Rydberg blockade on a 13-site patch of the honeycomb lattice, at detuning Δ = 2

13 atoms sit on a triangular grid of spacing 1 (dots are empty):
 1   2   .
   .   3   4
 5   6   .
   .   7   .
 8   9   .
   .  10  11
12  13   .
A radius of 1.3 blockades 12 pairs: 1–2, 2–3, 3–4, 3–6, 5–6, 6–7, 7–9, 8–9, 9–10, 10–11, 10–13, 12–13. No such pair may be doubly excited. In units of half the Rabi frequency, H = −Σ σˣᵢ − Δk on the allowed configurations, where k counts excited atoms and Δ = 2. Bound the lowest energy E₀.

Bounds, including those on Hψ/ψ, ⟨k⟩ and the cliques' levels, are rounded outwards (lower ones down, upper ones up). Widths come from the printed bounds.

Keeping the blockade only inside the cliques {1,2}, {3,4}, {5,6}, {7}, {8,9}, {10,11}, {12,13} enlarges the space, which can only lower the energy. Each clique is then a superatom whose drive grows as √size, with lowest level −(2 + √(4 + 4×2))/2 > −2.733 and −(2 + √(4 + 4×1))/2 > −2.415, so E₀ ≥ −6×2.733 − 2.415 = −18.813.

Off-diagonal elements are ≤ 0, so E₀ ≥ min Hψ/ψ for any ψ > 0 (Barta). The N(k) configurations with k excitations leave at most F(k) atoms free to be excited. Take ψ = 1.36ᵏ. Then Hψ/ψ (last column) is lowest for an excited set that leaves the most free:
k | N | such a set | its free atoms | F | −k/1.36 − 2k − 1.36F ≥
0 | 1 | {} | {1…13} | 13 | −17.68
1 | 13 | {1} | {3…13} | 11 | −17.7
2 | 66 | {1,4} | {5…13} | 9 | −17.72
3 | 169 | {5,7,8} | {1,2,3,4,10,11,12,13} | 8 | −19.09
4 | 236 | {1,5,7,8} | {3,4,10,11,12,13} | 6 | −19.11
5 | 179 | {1,3,5,7,8} | {10,11,12,13} | 4 | −19.12
6 | 67 | {1,3,5,7,8,11} | {12,13} | 2 | −19.14
7 | 9 | {1,3,5,7,8,10,12} | {} | 0 | −19.15
So this ψ gives E₀ ≥ −19.15. From above, ψ = 1.9ᵏ weights the rows by N×3.61ᵏ ≈ 1, 46.9, 860, 7951, 40,081, 109,746, 148,292, 71,911. The unrounded weights give ⟨k⟩ ≥ 5.615, so E₀ ≤ −(2 + 2/1.9)⟨k⟩ ≤ −17.14.

Now let ψ be any function of k. Barta gives E₀ ≥ −19.12 if every ratio r(k) = ψ(k+1)/ψ(k) has F(k)r(k) ≤ 19.12 − 2k − k/r(k−1). Rounding each down:
  r(0) = 19.12/13 → 1.47
  r(1) = (19.12 − 2 − 1/1.47)/11 → 1.494
  r(2) = (19.12 − 4 − 2/1.494)/9 → 1.531
  r(3) = (19.12 − 6 − 3/1.531)/8 → 1.395
  r(4) = (19.12 − 8 − 4/1.395)/6 → 1.375
  r(5) = (19.12 − 10 − 5/1.375)/4 → 1.37
  r(6) = (19.12 − 12 − 6/1.37)/2 → 1.37
and finally 19.12 − 14 − 7/1.37 ≈ 0.011 ≥ 0. This is a tridiagonal eigenproblem with squared off-diagonals (k+1)F(k) = 13, 22, 27, 32, 30, 24, 14. Rayleigh's upper bound replaces F(k) by its mean (k+1)N(k+1)/N(k), giving 13, 2²×66/13 ≈ 20.3, 3²×169/66 ≈ 23.0, 4²×236/169 ≈ 22.3, 5²×179/236 ≈ 19.0, 6²×67/179 ≈ 13.5, 7²×9/67 ≈ 6.58.

Or each excited atom brings its own factor:
atoms | neighbours | factor | true occupation ≈
1, 12 | 1: {2} | 1.37 | 0.59
4, 11 | 4: {3} | 1.37 | 0.60
5, 8 | 5: {6} | 2.09 | 0.85
2, 13 | 2: {1,3} | 1.37 | 0.21
7 | 7: {6,9} | 2.09 | 0.84
3, 10 | 3: {2,4,6} | 1.37 | 0.20
6, 9 | 6: {3,5,7} | 0.58 | 0.002
Of the 740 configurations, none is worse than the first of these three:
  {5,7,8} excited, {1,2,3,4,10,11,12,13} free: −6 − 3/2.09 − 8×1.37 ≥ −18.396
  none excited, all free: −8×1.37 − 3×2.09 − 2×0.58 ≥ −18.390
  {4,6,9,11} excited, {1,2,12,13} free: −8 − 2/1.37 − 2/0.58 − 4×1.37 ≥ −18.389
So E₀ ≥ −18.396, against −19.15 with one factor.

Barta's and Rayleigh's bounds, each optimized separately, with parameters counted after symmetry and widths relative to the 3.8529 that driving provably gains below −14:
  ψ(k), from the two tridiagonal eigenvalues (7 parameters): [−19.1165, −17.1692], 51%
  a factor per excited atom (7 parameters): [−18.3635, −17.8136], 14%
  × a function of k (13 parameters): [−18.3505, −17.8142], 14%
  × a factor per free atom (17 parameters, 0.2 s): [−17.9308, −17.8498], 2.1%
  × pair factors at distance 2 in the blockade graph (23 parameters, 0.2 s): [−17.9222, −17.8499], 1.9%
  eigenvector (all 740 configurations): [−17.8530, −17.8529]

Eigenvectors also give E₀ ≥ −16.4418 at Δ = 1.75 and −19.3083 at 2.25. By concavity in Δ, the ground state's ⟨k⟩ lies between 4(17.8529 − 16.4418) = 5.6444 and 4(19.3083 − 17.8529) = 5.8216.